Chiral XY chain with a biquadratic coupling in the potential (1 − cos x) + 0.4(1 − cos 3x)

An infinite classical chain has planar spins at angles xᵢ, and H = Σ [W(xᵢ₊₁ − xᵢ) + V(xᵢ)], with W(d) = 1 − cos(d − a) + 0.5(1 − cos 2d) and V(x) = (1 − cos x) + 0.4(1 − cos 3x). Bound the least energy per site, E₀, over all configurations and mean twists, for a = 40°, 65°, 95°, 105°, 150° and 165°.

Bounds are rounded outwards (lower ones down, upper ones up). Gaps come from the printed bounds.

Give the link from x to y the energy W(y − x) + (V(x) + V(y))/2 + u(y) − u(x). For any bounded u the last two terms telescope, so the cheapest link bounds E₀ from below. The symmetry (x, y) → (−y, −x) allows an odd u, so take u = Σ bₘ sin mx, with m = 1 to n. A linear program chooses the bₘ, and interval arithmetic on a refined grid, with a bound on the curvature between its points, proves each minimum. By periodicity only |y − x − a| ≤ π matters.

For a = 40°, the trial state, from a search of periodic ones, has every x = 0°. It gives E₀ ≤ 0.23396. With u = 0 a cheapest link runs from about −5° to 5°, and changes sin x by 0.17, which a chain cannot do on average. Percentages are relative to the upper bound.

n | bₘ | lower bound | gap
0 | – | 0.1813 | 23%
1 | 0.66 | 0.23391 | 0.021%

For a = 65°, the trial state has every x = 0°. It gives E₀ ≤ 0.57739, while states with mean steps of 51.4° and 60° lie 93% and 109% higher (such comparisons use unrounded energies, and omit rivals with periods over 7 sites, which can lie closer or slightly lower). With u = 0 a cheapest link runs from about −7° to 7°, and changes sin x by 0.24.

n | bₘ | lower bound | gap
0 | – | 0.463 | 20%
1 | 0.9 | 0.57737 | 0.0035%

For a = 95°, the trial state has every x = 0°. It gives E₀ ≤ 1.08716, while states with mean steps of 51.4° and 60° lie 24% and 27% higher. With u = 0 a cheapest link runs from about −9° to 9°, and changes sin x by 0.31.

n | bₘ | lower bound | gap
0 | – | 0.926 | 15%
1 | 0.51 | 1.0488 | 3.5%
2 | 0.566, 0.209 | 1.08713 | 0.0028%

For a = 105°, the trial state has every x = 0°. It gives E₀ ≤ 1.25882, while states with mean steps of 51.4° and 60° lie 13% and 16% higher. With u = 0 a cheapest link runs from about −10° to 10°, and changes sin x by 0.35.

n | bₘ | lower bound | gap
0 | – | 1.098 | 13%
1 | 0.36 | 1.1958 | 5.0%
2 | 0.4, 0.3 | 1.25861 | 0.017%

For a = 150°, the trial state takes x = −26.1°, 137° and repeats 360° further on, a mean step of 180°. It gives E₀ ≤ 1.40613, while states with mean steps of 154.3° and 144° lie 5.4% and 7.9% higher. With u = 0 a cheapest link runs from about −132° to 22°, and changes sin x by 1.1.

n | bₘ | lower bound | gap
0 | – | 1.222 | 13%
1 | 0.08 | 1.3075 | 7.0%
2 | 0.0616, −0.0798 | 1.3148 | 6.5%
3 | 0.058, −0.112, 0.035 | 1.3675 | 2.7%
5 | not listed | 1.3878 | 1.3%
8 | not listed | 1.40538 | 0.053%

For a = 165°, the trial state takes x = 26.4°, 222.7° and repeats 360° further on, a mean step of 180°. It gives E₀ ≤ 1.31040, while states with mean steps of 154.3° and 120° lie 14% and 21% higher. With u = 0 a cheapest link runs from about −135° to 24°, and changes sin x by 1.1.

n | bₘ | lower bound | gap
0 | – | 1.2274 | 6.3%
1 | 0.06 | 1.2919 | 1.4%
2 | 0.0435, −0.0934 | 1.2984 | 0.92%
3 | 0.0424, −0.1009, 0.0031 | 1.30384 | 0.50%
5 | not listed | 1.31027 | 0.0099%

The lower bounds took 4 s.